Lower bounds from smaller clusters, for t p d̄ p̄

Four point charges move in continuous three-dimensional space, with H = Σ pᵢ²/2mᵢ + Σᵢ<ⱼ qᵢqⱼ/rᵢⱼ and ħ = 1. Particles 1 to 4 are t, d̄, p, p̄, with charges +1, −1, +1, −1 and masses 26.58, 17.75, 8.88, 8.88 in muon masses, so that energies are in muonic hartree. Only Coulomb forces act, and nothing decays. E is the bottom of the spectrum, at zero total momentum. Labels such as 12 name groups of particles. Bound E by splitting H.

Bounds are rounded outwards (lower ones down, upper ones up), with the hydrogen molecules' inverse masses and each ν in the sums over pairs rounded down. Gaps, and percentages of them, come from the printed numbers.

If H is split into pieces, E is at least the sum of their ground energies. An attraction −g/r with kinetic energy νk²/2, where the momentum k is conjugate to the separation, has the ground energy −g²/(2ν). An isolated pair has ν = 1/mᵢ + 1/mⱼ:
attracting pairs | g | ν | energy alone
12 | 1 | 1/26.58 + 1/17.75 | −5.321
14 | 1 | 1/26.58 + 1/8.88 | −3.328
23 | 1 | 1/17.75 + 1/8.88 | −2.959
34 | 1 | 1/8.88 + 1/8.88 | −2.22

Drop the repulsions (13, 24) and divide each particle's kinetic energy equally among its attractions. Rounded down, the pairs get ν₁₂ = 0.04698; ν₁₄ = 0.07511; ν₂₃ = 0.08447; ν₃₄ = 0.1126, so E ≥ −½[1/0.04698 + 1/0.07511 + 1/0.08447 + 1/0.1126] ≥ −27.660. Better, particle 1 gives 0.77 to 12 and 0.23 to 14; 2 gives 0.9 to 12 and 0.1 to 23; 3 gives 0.66 to 23 and 0.34 to 34; 4 gives 0.63 to 14 and 0.37 to 34. Then ν₁₂ = 0.07967; ν₁₄ = 0.07959; ν₂₃ = ν₃₄ = 0.07995, and E ≥ −½[1/0.07967 + 1/0.07959 + 2 × 1/0.07995] ≥ −25.066.

At zero total momentum p₁ can be eliminated, and any combination Σcₙpₙ with cⱼ − cᵢ = 1 (and c₁ = 0) is conjugate to the separation of i and j. A semidefinite program picks
k₁₂ = p₂ + 0.54p₃ + 0.325p₄, ν₁₂ = 0.0831
k₁₄ = 0.18p₂ + 0.366p₃ + p₄, ν₁₄ = 0.1116
k₂₃ = −0.229p₂ + 0.771p₃ + 0.167p₄, ν₂₃ = 0.1177
k₃₄ = −0.084p₂ − 0.555p₃ + 0.445p₄, ν₃₄ = 0.1332
To three decimals, Σνk² is 0.094p₂² + 0.15p₃² + 0.15p₄² + 0.075p₂·p₃ + 0.075p₂·p₄ + 0.075p₃·p₄, and twice the kinetic energy is 0.094p₂² + 0.15p₃² + 0.15p₄² + 0.075p₂·p₃ + 0.075p₂·p₄ + 0.075p₃·p₄. Unrounded, the latter minus the former is positive semidefinite. So E ≥ −½[1/0.0831 + 1/0.1116 + 1/0.1177 + 1/0.1332] ≥ −18.499.

A triple can also keep part of a repulsion. Each takes a positive part of the kinetic form, which fixes its three ν (rounded here, with their shares of the isolated values; the rest of each is spent in triples that lack that pair). Its energy is at least inf (hφ)/φ for its Hamiltonian h and any φ > 0 (Barta). Here log φ is a polynomial of 255 terms in compactified distances, and Bernstein expansions verify the infimum. With optimized shares:
124: potential −0.52/r₁₂ − 0.7/r₁₄ + 0.67/r₂₄, with ν₁₂ = 0.04740 (50%), ν₁₄ = 0.08302 (55%), ν₂₄ = 0.03197 (19%). Its pair 14 alone would have −2.951, and the triple is above −2.9780.
123: potential −0.48/r₁₂ − 0.69/r₂₃ + 0.66/r₁₃, with ν₁₂ = 0.04597 (49%), ν₂₃ = 0.09082 (54%), ν₁₃ = 0.02035 (14%). Its pair 23 alone would have −2.621, and the triple is above −2.6553.
234: potential −0.31/r₂₃ − 0.5/r₃₄ + 0.33/r₂₄, with ν₂₃ = 0.06548 (39%), ν₃₄ = 0.10537 (47%), ν₂₄ = 0.00825 (4.9%). Its pair 34 alone would have −1.186, and the triple is above −1.2647.
134: potential −0.3/r₁₄ − 0.5/r₃₄ + 0.34/r₁₃, with ν₁₄ = 0.05795 (39%), ν₃₄ = 0.10212 (45%), ν₁₃ = 0.01004 (6.7%). Its pair 34 alone would have −1.224, and the triple is above −1.2708.
So E ≥ −2.9780 − 2.6553 − 1.2647 − 1.2708 ≥ −8.169.

Alternatively, keep all six forces. At each distance R of its nuclei, a hydrogen molecule's electrons lie above the clamped curve W(R), which includes 1/R and is bounded below separately. Let −ε(s) be the resulting lower bound on the nuclear motion sk²/2 + W, so that ε(0) = 1.1746. Let 2 and 4 play the molecule's electrons, with an inverse mass of at least a = 0.05633, and keep only the relative motion of 1 and 3, whose inverse masses, rounded down, add up to ν = 0.15022. Scaling gives s = ν/a ≥ 2.6, and E ≥ −ε/a = −1.0118/0.05633 ≥ −17.963. Better, give a share θ of the whole potential to this molecule, with a = 0.05633, and the rest to a second, of opposite charges, in which 1 and 3 play the electrons, with inverse mass b = 0.03762. What is left lets the nuclei vibrate with s = (0.15022 − 2b)/a ≥ 1.3 and (0.16893 − 2a)/b ≥ 1.4. So E ≥ −1.0118θ²/a − 1.0118(1 − θ)²/b, whose maximum, near θ = 0.600, is at least −10.770. The value ε = 1.0118 isn't set by the well, but is all that is proved about W beyond R = 170.

From above, the separately calculated fragments 12 + 34 give E ≤ −7.541, which 200 correlated Gaussians don't improve. Relative to that energy:
pieces | E ≥ | gap | seconds
pairs, equal shares | −27.660 | 267% | –
pairs, tuned shares | −25.066 | 232% | –
pairs, mixed momenta | −18.499 | 145% | 0.03
triples | −8.169 | 8.3% | 100
one hydrogen molecule | −17.963 | 138% | –
two hydrogen molecules | −10.770 | 43% | –
Thus −8.169 ≤ E ≤ −7.541, from the row for triples. Triples close 94% of the gap that pairs leave.

The rest is uncertified. The triples' own trial energies add up to −8.097, so up to about 11% of their gap comes from bounding them, and the rest from the splitting. With the repulsions dropped, the best triples would give about −18.0. The last column is the loss, relative to |E|, of the best splitting without that triple and its copies.
triple | loss without it
124 | 26%
123 | 25%
234 | 11%
134 | 12%